51 spin-polarized electrons in a three-dimensional parabolic dot

N = 51 spin-polarized electrons have H = Σ½(pᵢ² + rᵢ²) + ΣV(rᵢⱼ) on ℝ³, in oscillator units, with V = 1/r for each of 1275 pair distances r. This is Hooke's atom with ω = 1 in atomic units. E is the ground-state energy.

Bounds are rounded outwards (lower ones down, upper ones up), and the constants in the Onsager bound in the safe direction; a tiny safety margin can shift even round values. Gaps come from the printed numbers.

Filling shells gives 1 × 1.5 + 3 × 2.5 + 6 × 3.5 + 10 × 4.5 + 15 × 5.5 + 16 × 6.5 = 261.5 for V = 0, of which 260 is internal. Keeping fractions x of the internal kinetic energy and y of the trap leaves 260√(xy).

Tangent: convexity in r² gives 1/r ≥ 3/(2 × 4.25) − r²/(2 × 4.25³). Over 1275 pairs that uses 51 × 1/4.25³ = 0.66436 of the trap, so E ≥ 1.5 + 260√0.33564 + 1912.5/4.25, at least 602.12.

Pairs: give them 0.05 of the kinetic energy and 0.7 of the trap, as 0.1p²/51 + 0.7r²/102 + 1/r each. Its levels are certified to be at least 0.3657 in odd states. So E ≥ 1.5 + 260√(0.95 × 0.3) + 1275 × 0.3657 ≥ 606.56. Giving them everything, as Hall and Post do, yields 568.61.

Onsager: centre a countercharge 51 on the centre of mass, ρ = 0, filling a ball of radius 4.15. Its potential is at least 76.5(1 − ρ²/51.6675)/4.15, and its self-energy is 1560.6/4.15. Spreading each electron in a ball of radius 4.15/∛51 costs at most 0.9∛51/4.15. As field energy is positive, ΣV + 0.7135525 × ½Σρᵢ² ≥ 1 × (564.07228 − 41.01613) up to rounding, so E ≥ 1.5 + 260√0.2864475 + 523.05615, at least 663.71.

From above, average the C(21, 16) determinants of least quanta at internal frequency Ω. By relative quanta q, with 1/r in units of √(Ω/2π):
q | pairs | ⟨1/r⟩ | product
1 | 10029/32 | 4/3 | 417.875
3 | 3465/8 | 1 | 433.125
5 | 2667/8 | 5/6 | 277.813
7 | 159 | 35/48 | 115.938
9 | 1155/32 | 21/32 | 23.687
The sum is 1268.438, so the energy is 1.5 + 130(Ω + 1/Ω) + 506.034√Ω, and Ω = 0.52 gives E ≤ 684.01.

Relative to the shift 684.01 − 261.5, the gaps are 19% for the tangent, 18% for pairs and 4.8% for Onsager, so 663.71 ≤ E ≤ 684.01.

For other N:
N | free | tangent point | tangent bound | radius | Onsager | Ω | upper
25 | 102.5 | 3.55 | 195.34 | 3.45 | 208.64 | 0.61 | 217.05
50 | 255 | 4.2 | 583.54 | 4.15 | 642.67 | 0.52 | 662.58
52 | 268 | 4.25 | 620.86 | 4.15 | 684.92 | 0.52 | 705.70
102 | 657 | 5.15 | 1831.66 | 5.05 | 2069.69 | 0.44 | 2118.24